Slicing a valley into transverse oscillators

A particle in two dimensions has H = −∇² + V with V = 3x⁴ + 16(y − x²)² (ħ²/2m = 1). E₀ is its lowest energy. Bound E₀ from below by solving for y at fixed x, and from above by a trial state.

Bounds are rounded outwards (lower ones down, upper ones up). Gaps and percentages come from the rounded numbers as printed.

At fixed x the y oscillator has energy at least 4. So E₀ is at least the lowest level of a particle on the line, for which now V = 3x⁴ + 4. Its ground state is even, so work on x > 0. For real W(x), integrating ‖ψ′ + Wψ‖² by parts gives H = A†A + U, with A = d/dx + W and U = V + W′ − W² (W(0) = 0 leaves no boundary term). As A†A ≥ 0, E₀ ≥ inf U, and a number lies under U if the difference can be written with no negative term.

With W = ax, U = 3x⁴ − a²x² + a + 4, and inf U is largest near a = 1.44. For W = x,
  W′ = 1 and W² = x²
  U = 3x⁴ − x² + 5
  U − 59/12 = 3x⁴ − x² + 1/12 = 3(x² − 1/6)² ≥ 0
so E₀ ≥ 59/12 > 4.91.

With W = bx² + ax, U = (3 − b²)x⁴ − 2abx³ − a²x² + 2bx + a + 4, and inf U is largest near a = 1.36 and b = 0.612. For W = 2x²/3 + 4x/3,
  W′ = 4x/3 + 4/3 and W² = 4x⁴/9 + 16x³/9 + 16x²/9
  U = 23x⁴/9 − 16x³/9 − 16x²/9 + 4x/3 + 16/3
  U − 16/3 = 23x⁴/9 − 16x³/9 − 16x²/9 + 4x/3 = x(x − 2/3)²(23x/9 + 83/189) + (25/21)x(x − 44/45)² ≥ 0
so E₀ ≥ 16/3 > 5.33.

Upper bound, in the plane. Under ψ², let x and y − κx² be independent Gaussians with variances α and β, and means 0. The Gaussian has ⟨H⟩ = 1/(4α) + 1/(4β) + ακ²/β + 9α² + 16β + 48α²(1 − κ)², and α = 1/6, β = 1/8 and κ = 1/2 give E₀ ≤ 3/2 + 2 + 1/3 + 1/4 + 2 + 1/3 = 77/12 < 6.42.

So 5.33 ≤ E₀ ≤ 6.42, a gap of 18% of the zero-point energy. Numerically (uncertified) E₀ ≈ 6.218. On the same scale the lower bounds 4.91 and 5.33 miss it by 21% and 14%, and the upper by 3.2%. The problem on the line has its level near 5.529, so slicing causes 78% of the best lower bound's miss.